3-state Potts model on the simple cubic lattice, with J₁, J₂, J₃, J₅ and J₆

The infinite simple cubic lattice consists of the integer points (x, y, z), with metric R² = x² + y² + z². Each site has one of 3 colours s, and H = Σ J δ(sᵢ, sⱼ), counting each pair once, with couplings labelled by symmetry class.

class | R² | example | pairs per site
1 | 1 | (0,0,0) to (1,0,0) | 3
2 | 2 | (0,0,0) to (1,1,0) | 6
3 | 3 | (0,0,0) to (1,1,1) | 4
5 | 5 | (0,0,0) to (2,1,0) | 12
6 | 6 | (0,0,0) to (2,1,1) | 12

Bound the ground-state energy per site, E₀, for (J₁, J₂, J₃, J₅, J₆) = (−3, 2, 1, −2, 2), (6, 6, 5, 3, −2) and (10, 3, 3, 2, 1).

With spatial averages P = ⟨δ(sᵢ, sⱼ)⟩, the energy per site is E = 3J₁P₁ + 6J₂P₂ + 4J₃P₃ + 12J₅P₅ + 12J₆P₆. An inequality that holds in every state of a small cluster can be averaged over all the cluster's symmetry images. That makes it a linear constraint on these moments in any configuration, periodic or not. Below, a, b, c, … are the values on a cluster's sites, in order, and brackets give the classes of their pairs. Each step adds a constraint that the last optimum violates, and minimizes E again. The steps were picked from a wider search, with the final certificate known.

For (−3, 2, 1, −2, 2), E = −9P₁ + 12P₂ + 4P₃ − 24P₅ + 24P₆. Term by term, E ≥ −33 at the moments (P₁, P₂, P₃, P₅, P₆) = (1, 0, 0, 1, 0).
On the triangle a (0,0,0), b (1,2,0), c (2,0,1) [ab, ac in class 5; bc in 6], weights −1, 1, 1 give ⟨Σ N²⟩ = 3 − 4P₅ + 2P₆ ≥ 1, or L₁ = 1 − 2P₅ + P₆ ≥ 0. Here N is the total weight of the sites of one colour, and 3 integers with a given sum have the least Σ N² when as equal as possible. It was −1 at the last optimum; now linear programming gives E ≥ −21 at (1, 0, 0, 1/2, 0).
On the right triangle a (0,0,0), b (1,0,0), c (0,1,0) [ab, ac in 1; bc in 2], weights −1, 1, 1 give ⟨Σ N²⟩ = 3 − 4P₁ + 2P₂ ≥ 1, or L₂ = 1 − 2P₁ + P₂ ≥ 0. It was −1; now E ≥ −33/2 at (1/2, 0, 0, 1/2, 0).
On the tetrahedron a (0,0,0), b (1,2,0), c (2,0,1), d (0,1,2) [ab, ac, ad in 5; bc, bd, cd in 6], weights −1, 1, 1, 1 give ⟨Σ N²⟩ = 4 − 6P₅ + 6P₆ ≥ 1+1, or L₃ = 1 − 3P₅ + 3P₆ ≥ 0. It was −1/2; now E ≥ −25/2 at (1/2, 0, 0, 2/3, 1/3).
On (0,0,0), (2,1,0), (1,2,0) [bc in 2; ab, ac in 5], weights −1, 1, 1 give ⟨Σ N²⟩ = 3 + 2P₂ − 4P₅ ≥ 1, or L₄ = 1 + P₂ − 2P₅ ≥ 0. It was −1/3, but (1/2, 0, 0, 1/2, 1/6) still reaches −25/2.
On the tetrahedron a (0,0,0), b (1,0,0), c (0,1,0), d (0,0,1) [ab, ac, ad in 1; bc, bd, cd in 2], weights −1, 1, 1, 1 give ⟨Σ N²⟩ = 4 − 6P₁ + 6P₂ ≥ 1+1, or L₅ = 1 − 3P₁ + 3P₂ ≥ 0. It was −1/2; now E ≥ −11 at (1/3, 0, 0, 1/2, 1/6).
On the tetrahedron a (−1,−1,−1), b (1,0,0), c (0,1,0), d (0,0,1) [bc, bd, cd in 2; ab, ac, ad in 6], unit weights give ⟨Σ N²⟩ = 4 + 6P₂ + 6P₆ ≥ 4+1+1, or L₆ = −1 + 3P₂ + 3P₆ ≥ 0. It was −1/2; now E ≥ −32/3 at (4/9, 1/9, 0, 5/9, 2/9).
On the tetrahedron a (2,0,0), b (0,1,0), c (1,2,0), d (0,0,1) [bc, bd in 2; ab, ac, ad in 5; cd in 6], weights −1, 1, 1, 1 give ⟨Σ N²⟩ = 4 + 4P₂ − 6P₅ + 2P₆ ≥ 1+1, or L₇ = 1 + 2P₂ − 3P₅ + P₆ ≥ 0. It was −2/9; now E ≥ −21/2 at (1/2, 1/6, 0, 1/2, 1/6).
The certificate is E + 21/2 = (29/4)L₃ + 3L₅ + (1/2)L₆ + (3/4)L₇ + 4P₃, in which no term is negative. From above, a search of periodic cells suggests colour 1 at (0,0,0); colour 2 at (0,1,0); otherwise colour 3, with periods (1,0,0), (0,2,0), (0,0,2) (4-site cell). Per cell 6 of 12, 4 of 24, 0 of 16, 24 of 48 and 8 of 48 pairs are alike, which matches the optimum, so E₀ = −21/2.
Relative to the ordering energy (a uniformly random configuration’s energy minus this one’s), 7/3 + 21/2 = 77/6, the gap went 175%, 82%, 47%, 16%, 16%, 3.9%, 1.3%, 0, and dropping one constraint reopens it to 27% (L₃), 5.8% (L₅), 3.9% (L₆) or 1.3% (L₇). For general couplings the multipliers are (12J₆ − 3J₁ − 6J₂ − 4J₅)/4 on L₃, −J₁ on L₅, (J₁ + 2J₂ + 4J₅ + 4J₆)/2 on L₆, (3J₁ + 6J₂ − 12J₅ − 12J₆)/4 on L₇ and 4J₃ on P₃. Varying J₅ alone, the proof holds for −9/4 ≤ J₅ ≤ −7/4. Above −7/4 the structure is beaten by colour 1 where z ≡ 0 mod 3; colour 2 for 2; otherwise colour 3 (3-site cell), with moments (2/3, 1/3, 0, 1/3, 0).

For (6, 6, 5, 3, −2), E = 18P₁ + 36P₂ + 20P₃ + 36P₅ − 24P₆. With L₁ to L₇, E ≥ −24 at (0, 0, 0, 0, 1).
On (2,1,0), (1,2,0), (0,0,1) [ab in 2; ac, bc in 6], weights 1, 1, −1 give ⟨Σ N²⟩ = 3 + 2P₂ − 4P₆ ≥ 1, or L₈ = 1 + P₂ − 2P₆ ≥ 0. It was −1; now E ≥ −12 at (0, 0, 0, 0, 1/2).
On the tetrahedron a (0,−1,0), b (2,0,0), c (1,1,0), d (0,0,1) [ad, bc in 2; cd in 3; ab, ac, bd in 5], unit weights give ⟨Σ N²⟩ = 4 + 4P₂ + 2P₃ + 6P₅ ≥ 4+1+1, or L₉ = −1 + 2P₂ + P₃ + 3P₅ ≥ 0. It was −1; now E ≥ 0 at (0, 0, 0, 1/3, 1/2).
On a (0,0,−1), b (0,−1,0), c (2,0,0), d (1,1,0), e (1,0,1) [ab, cd, ce, de in 2; ad, be in 3; ac, ae, bc, bd in 5], unit weights give ⟨Σ N²⟩ = 5 + 8P₂ + 4P₃ + 8P₅ ≥ 4+4+1, or L₁₀ = −1 + 2P₂ + P₃ + 2P₅ ≥ 0. It was −1/3, but (0, 1/2, 0, 0, 3/4) still reaches 0.
On a (0,0,−1), b (0,−1,0), c (−1,0,0), d (0,0,0), e (1,1,0), f (1,0,1), g (0,1,1) [ad, bd, cd in 1; ab, ac, bc, de, df, dg, ef, eg, fg in 2; ae, bf, cg in 3; af, ag, be, bg, ce, cf in 5], unit weights give ⟨Σ N²⟩ = 7 + 6P₁ + 18P₂ + 6P₃ + 12P₅ ≥ 9+4+4, or L₁₁ = −5 + 3P₁ + 9P₂ + 3P₃ + 6P₅ ≥ 0. It was −1/2; now E ≥ 4/3 at (0, 5/9, 0, 0, 7/9).
On a (0,0,−1), b (0,−1,0), c (−1,0,0), d (1,1,0), e (1,0,1), f (0,1,1), with [ab] for δ(a, b), add these lines, whose means follow the arrows:
  [ab] + [ac] + [bc] + [de] + [df] + [ef] → 6P₂
  2([ad] + [be] + [cf]) → 6P₃
  2([ae] + [af] + [bd] + [bf] + [cd] + [ce]) → 12P₅
Over 3⁶ states the least sum is 4, so L₁₂ = −2 + 3P₂ + 3P₃ + 6P₅ ≥ 0. It was −1/3; now E ≥ 3 at (0, 1/2, 0, 1/12, 3/4).
On a (0,−1,0), b (0,0,0), c (1,0,0), d (1,1,0), e (0,0,1), f (1,0,1), add:
  2([ab] + [bc] + [be] + [cd] + [cf] + [ef]) → 12P₁
  [ac] + [ae] + [bd] + [bf] + [ce] + [df] → 6P₂
  2([af] + [de]) → 4P₃
  2[ad] → 2P₅
Over 3⁶ states the least sum is 4, so L₁₃ = −2 + 6P₁ + 3P₂ + 2P₃ + P₅ ≥ 0. It was −5/12; now E ≥ 42/11 at (1/33, 16/33, 2/11, 0, 49/66).
On the tetrahedron a (0,0,0), b (1,0,0), c (0,1,0), d (−1,−1,1) [ab, ac in 1; bc in 2; ad in 3; bd, cd in 6], weights 1, 1, 1, −1 give ⟨Σ N²⟩ = 4 + 4P₁ + 2P₂ − 2P₃ − 4P₆ ≥ 1+1, or L₁₄ = 1 + 2P₁ + P₂ − P₃ − 2P₆ ≥ 0. It was −4/33; now E ≥ 4 at (0, 2/3, 0, 0, 5/6).
The certificate is E − 4 = (21/2)L₈ + (11/2)L₁₂ + (5/2)L₁₃ + (3/2)L₁₄ + (1/2)P₅. Take colour 1 at (0,0,0), (0,1,1); colour 2 at (1,0,1), (0,0,2); otherwise colour 3, with periods (2,0,0), (0,2,0), (1,1,2) (8-site cell). Per cell 0 of 24, 32 of 48, 0 of 32, 0 of 96 and 80 of 96 pairs are alike, which matches the optimum, so E₀ = 4.
Relative to the ordering energy, 86/3 − 4 = 74/3, the gap went 114%, 65%, 16%, 16%, 11%, 4.1%, 0.74%, 0, and dropping one constraint reopens it to 16% (L₈), 8.1% (L₁₂), 4.1% (L₁₃) or 0.74% (L₁₄). As P₃ = (3/2)L₈ − (1/2)L₁₂ + (1/2)L₁₃ − (3/2)L₁₄ + (5/2)P₅, and P₃ ≥ 0 always, any configuration within ε of E₀ has 0 ≤ P₃ ≤ 5ε.

For (10, 3, 3, 2, 1), E = 30P₁ + 18P₂ + 12P₃ + 24P₅ + 12P₆. With L₁ to L₁₄, E ≥ 130/11 at (1/33, 16/33, 2/11, 0, 0).
On the parallelogram a (−1,0,0), b (0,0,0), c (0,1,1), d (1,1,1) [ab, cd in 1; bc in 2; ac, bd in 3; ad in 6], unit weights give ⟨Σ N²⟩ = 4 + 4P₁ + 2P₂ + 4P₃ + 2P₆ ≥ 4+1+1, or L₁₅ = −1 + 2P₁ + P₂ + 2P₃ + P₆ ≥ 0. It was −1/11; now E ≥ 119/10 at (1/60, 7/15, 1/4, 0, 0).
On the tetrahedron a (0,−1,0), b (2,0,0), c (2,0,1), d (0,1,1) [bc in 1; ab, ad, cd in 5; ac, bd in 6], unit weights give ⟨Σ N²⟩ = 4 + 2P₁ + 6P₅ + 4P₆ ≥ 4+1+1, or L₁₆ = −1 + P₁ + 3P₅ + 2P₆ ≥ 0. It was −59/60; now E ≥ 1654/97 at (23/291, 134/291, 8/291, 26/291, 95/291).
On a (0,0,0), b (1,0,0), c (0,1,0), d (0,0,1), e (2,1,1), f (1,2,1), g (1,1,2) [ab, ac, ad in 1; bc, bd, cd, ef, eg, fg in 2; be, cf, dg in 3; bf, bg, ce, cg, de, df in 5; ae, af, ag in 6], unit weights give ⟨Σ N²⟩ = 7 + 6P₁ + 12P₂ + 6P₃ + 12P₅ + 6P₆ ≥ 9+4+4, or L₁₇ = −5 + 3P₁ + 6P₂ + 3P₃ + 6P₅ + 3P₆ ≥ 0. It was −39/97; now E ≥ 646/37 at (5/111, 62/111, 0, 2/37, 44/111).
On a (0,0,−1), b (0,−1,0), c (−1,0,0), d (0,0,0), e (1,1,0), f (1,0,1), g (0,1,1), k (1,1,1) [ad, bd, cd, ek, fk, gk in 1; ab, ac, bc, de, df, dg, ef, eg, fg in 2; ae, bf, cg, dk in 3; af, ag, be, bg, ce, cf in 5; ak, bk, ck in 6], unit weights give ⟨Σ N²⟩ = 8 + 12P₁ + 18P₂ + 8P₃ + 12P₅ + 6P₆ ≥ 9+9+4, or L₁₈ = −7 + 6P₁ + 9P₂ + 4P₃ + 6P₅ + 3P₆ ≥ 0. It was −7/37; now E ≥ 898/51 at (5/153, 10/17, 0, 2/51, 65/153).
On a (0,0,0), b (1,0,0), c (2,1,0), d (0,0,1), e (2,1,1), add:
  2([ab] + [ad] + [ce]) → 6P₁
  [bc] + [bd] → 2P₂
  2[be] → 2P₃
  2([ac] + [de]) → 4P₅
  2[ae] + [cd] → 3P₆
Over 3⁵ states the least sum is 3, so L₁₉ = −3 + 6P₁ + 2P₂ + 2P₃ + 4P₅ + 3P₆ ≥ 0. It was −10/51; now E ≥ 18 at (0, 1/2, 1/4, 0, 1/2).
The certificate is E − 18 = L₁₃ + L₁₈ + 3L₁₉ + 5P₅. Take colour 1 at (0,0,0), (1,1,1); colour 2 at (1,0,0), (0,1,0), (0,0,1); otherwise colour 3, with periods (2,0,0), (0,2,0), (0,0,2) (8-site cell). Per cell 0 of 24, 24 of 48, 8 of 32, 0 of 96 and 48 of 96 pairs are alike, which matches the optimum, so E₀ = 18.
Relative to the ordering energy, 32 − 18 = 14, the gap went 44%, 44%, 6.8%, 3.9%, 2.8%, 0, and dropping one constraint reopens it to 0.95% (L₁₃), 1.7% (L₁₈) or 2.8% (L₁₉). The simpler choice of colour 1 where 3x + 3y + 2z ≡ 0, 1 mod 6; colour 2 for 2, 3; otherwise colour 3 (6-site cell) has moments (0, 2/3, 0, 1/6, 1/3), so the certificate's nonzero terms are L₁₃ = 1/6, L₁₈ = 1 and P₅ = 1/6, and it lies 1/6 + 1 + 5·(1/6) = 2 above the lower bound.

The searches whose results were kept took 2 s.